Traces of powers of H for the XY model in a field on an open chain of three sites

Each site has a spin ½ with Pauli matrices X, Y, Z, and a string is a product of these. From symmetries and four moments of the spectrum, bound the lowest eigenvalue E₀ of
  (a) H = −X₁X₂ − X₂X₃ − 2Y₁Y₂ − 2Y₂Y₃ − Z₁ − 4Z₂ − Z₃
  (b) H = −X₁X₂ − X₂X₃ − Y₁Y₂ − Y₂Y₃ − 3X₁ − 3X₂ − 3X₃
  (c) H = 2X₁X₂ − X₂X₃ + 3Y₁Y₂ − Y₂Y₃ − Z₁ − Z₂ − 3Z₃

Bounds are rounded outwards (lower ones down, upper ones up). Percentages come from the rounded numbers as printed.

(a) Let τ be the trace divided by 8, which picks out the constant term. Then τ(H) = 0 and τ(H²) = 1 + 1 + 4 + 4 + 1 + 16 + 1 = 28. The commuting pairs give
  2(−X₁X₂)(−X₂X₃) = 2X₁X₃
  2(−X₁X₂)(−2Y₁Y₂) = −4Z₁Z₂
  2(−X₁X₂)(−Z₃) = 2X₁X₂Z₃
  2(−X₂X₃)(−2Y₂Y₃) = −4Z₂Z₃
  2(−X₂X₃)(−Z₁) = 2Z₁X₂X₃
  2(−2Y₁Y₂)(−2Y₂Y₃) = 8Y₁Y₃
  2(−2Y₁Y₂)(−Z₃) = 4Y₁Y₂Z₃
  2(−2Y₂Y₃)(−Z₁) = 4Z₁Y₂Y₃
  2(−Z₁)(−4Z₂) = 8Z₁Z₂
  2(−Z₁)(−Z₃) = 2Z₁Z₃
  2(−4Z₂)(−Z₃) = 8Z₂Z₃
so H² = 28 + 2X₁X₃ + 4Z₁Z₂ + 2X₁X₂Z₃ + 4Z₂Z₃ + 2Z₁X₂X₃ + 8Y₁Y₃ + 4Y₁Y₂Z₃ + 4Z₁Y₂Y₃ + 2Z₁Z₃. Pairing equal strings, τ(H³) = 0 and τ(H⁴) = 28² + 2² + 4² + 2² + 4² + 2² + 8² + 4² + 4² + 2² = 928.

By Samuelson's inequality, a value taken by a fraction w of a list is within √(variance·(1/w − 1)) of its mean. With w = 1/8, E₀ ≥ −√(28·7) = −14.

The string X₁Y₂X₃ anticommutes with every term, so −E₀ is a level of equal multiplicity, and E₀² fills at least 1/4 of the spectrum of H². For H², the variance is τ(H⁴) − τ(H²)². Here the mean is 28 and the variance is 928 − 784 = 144. So E₀² ≤ 28 + √(144·3) = 28 + 12√3, and E₀ ≥ −6.9846.

The best mixed state proportional to (H − b)² has as its energy the lower root of τ(H²)x² − τ(H³)x − τ(H²)². From 28x² − 784 = 0, E₀ ≤ −2√7 ≤ −5.2915. To do better, take the state (unnormalized, with Z = 1 on ↑):
  6|↑↑↑⟩ − |↑↓↓⟩ − |↓↑↓⟩ − |↓↓↑⟩ on sites 1, 2 and 3, with ⟨Z₁⟩ = ⟨Z₂⟩ = ⟨Z₃⟩ = 35/39, ⟨X₁X₂⟩ = ⟨X₂X₃⟩ = −10/39, ⟨Y₁Y₂⟩ = ⟨Y₂Y₃⟩ = 14/39
This gives ⟨H⟩ = 10/39 + 10/39 − 2·(14/39) − 2·(14/39) − 35/39 − 4·(35/39) − 35/39 = −82/13 ≤ −6.3076.

Hence −6.9846 ≤ E₀ ≤ −6.3076, a gap of 11% of the trial energy's depth below the spectrum's mean (at 0). Numerically (uncertified) E₀ ≈ −6.3246, so the lower bound has 97% of the slack.

(b) Here τ(H²) = 1 + 1 + 1 + 1 + 9 + 9 + 9 = 31. The commuting pairs give
  2(−X₁X₂)(−X₂X₃) = 2X₁X₃
  2(−X₁X₂)(−Y₁Y₂) = −2Z₁Z₂
  2(−X₁X₂)(−3X₁) = 6X₂
  2(−X₁X₂)(−3X₂) = 6X₁
  2(−X₁X₂)(−3X₃) = 6X₁X₂X₃
  2(−X₂X₃)(−Y₂Y₃) = −2Z₂Z₃
  2(−X₂X₃)(−3X₁) = 6X₁X₂X₃
  2(−X₂X₃)(−3X₂) = 6X₃
  2(−X₂X₃)(−3X₃) = 6X₂
  2(−Y₁Y₂)(−Y₂Y₃) = 2Y₁Y₃
  2(−Y₁Y₂)(−3X₃) = 6Y₁Y₂X₃
  2(−Y₂Y₃)(−3X₁) = 6X₁Y₂Y₃
  2(−3X₁)(−3X₂) = 18X₁X₂
  2(−3X₁)(−3X₃) = 18X₁X₃
  2(−3X₂)(−3X₃) = 18X₂X₃
so H² = 31 + 20X₁X₃ − 2Z₁Z₂ + 12X₂ + 6X₁ + 12X₁X₂X₃ − 2Z₂Z₃ + 6X₃ + 2Y₁Y₃ + 6Y₁Y₂X₃ + 6X₁Y₂Y₃ + 18X₁X₂ + 18X₂X₃. Pairing equal strings, τ(H³) = −18 − 18 − 3·6 − 3·12 − 3·6 = −108 and τ(H⁴) = 31² + 20² + 2² + 12² + 6² + 12² + 2² + 6² + 2² + 6² + 6² + 18² + 18² = 2453.

With w = 1/8, E₀ ≥ −√(31·7) = −√217 ≥ −14.7310.

The same inequality holds for the spectrum of (H − 2)². For (H − a)², the mean is τ(H²) + a² and the variance is τ(H⁴) − τ(H²)² − 4aτ(H³) + 4a²τ(H²). Here the mean is 31 + 4 = 35 and the variance is 2453 − 961 + 864 + 496 = 2852. So (E₀ − 2)² ≤ 35 + √(2852·7) = 35 + 2√4991, and E₀ ≥ −11.2776.

From 31x² + 108x − 961 = 0, E₀ ≤ −7.5758. To do better, take the state:
  5|↑↑↑⟩ + 6|↑↑↓⟩ + 7|↑↓↑⟩ + 6|↑↓↓⟩ + 6|↓↑↑⟩ + 7|↓↑↓⟩ + 6|↓↓↑⟩ + 5|↓↓↓⟩ on sites 1, 2 and 3, with ⟨X₁⟩ = ⟨X₃⟩ = ⟨X₁X₂⟩ = ⟨X₂X₃⟩ = 72/73, ⟨X₂⟩ = 71/73, ⟨Y₁Y₂⟩ = ⟨Y₂Y₃⟩ = 12/73
This gives ⟨H⟩ = −72/73 − 72/73 − 12/73 − 12/73 − 3·(72/73) − 3·(71/73) − 3·(72/73) = −813/73 ≤ −11.1369.

Hence −11.2776 ≤ E₀ ≤ −11.1369, a gap of 1.3% of the trial energy's depth below the spectrum's mean (at 0). Numerically E₀ ≈ −11.1427, so the lower bound has 96% of the slack.

(c) Here τ(H²) = 4 + 1 + 9 + 1 + 1 + 1 + 9 = 26. The commuting pairs give
  2(2X₁X₂)(−X₂X₃) = −4X₁X₃
  2(2X₁X₂)(3Y₁Y₂) = −12Z₁Z₂
  2(2X₁X₂)(−3Z₃) = −12X₁X₂Z₃
  2(−X₂X₃)(−Y₂Y₃) = −2Z₂Z₃
  2(−X₂X₃)(−Z₁) = 2Z₁X₂X₃
  2(3Y₁Y₂)(−Y₂Y₃) = −6Y₁Y₃
  2(3Y₁Y₂)(−3Z₃) = −18Y₁Y₂Z₃
  2(−Y₂Y₃)(−Z₁) = 2Z₁Y₂Y₃
  2(−Z₁)(−Z₂) = 2Z₁Z₂
  2(−Z₁)(−3Z₃) = 6Z₁Z₃
  2(−Z₂)(−3Z₃) = 6Z₂Z₃
so H² = 26 − 4X₁X₃ − 10Z₁Z₂ − 12X₁X₂Z₃ + 4Z₂Z₃ + 2Z₁X₂X₃ − 6Y₁Y₃ − 18Y₁Y₂Z₃ + 2Z₁Y₂Y₃ + 6Z₁Z₃. Pairing equal strings, τ(H³) = 0 and τ(H⁴) = 26² + 4² + 10² + 12² + 4² + 2² + 6² + 18² + 2² + 6² = 1356.

With w = 1/8, E₀ ≥ −√(26·7) = −√182 ≥ −13.4908.

The string X₁Y₂X₃ anticommutes with every term, so E₀² fills at least 1/4 of the spectrum of H². Here the mean is 26 and the variance is 1356 − 676 = 680. So E₀² ≤ 26 + √(680·3) = 26 + 2√510, and E₀ ≥ −8.4361.

From 26x² − 676 = 0, E₀ ≤ −√26 ≤ −5.0990. To do better, take the state:
  |↑↑↓⟩ + 4|↑↓↑⟩ − 4|↓↑↑⟩ on sites 1, 2 and 3, with ⟨Z₁⟩ = ⟨Z₂⟩ = 1/33, ⟨Z₃⟩ = 31/33, ⟨X₁X₂⟩ = ⟨Y₁Y₂⟩ = −32/33, ⟨X₂X₃⟩ = ⟨Y₂Y₃⟩ = 8/33
This gives ⟨H⟩ = 2·(−32/33) − 8/33 + 3·(−32/33) − 8/33 − 1/33 − 1/33 − 3·(31/33) = −271/33 ≤ −8.2121.

Hence −8.4361 ≤ E₀ ≤ −8.2121, a gap of 2.7% of the trial energy's depth below the spectrum's mean (at 0). Numerically E₀ ≈ −8.2234, so the lower bound has 95% of the slack.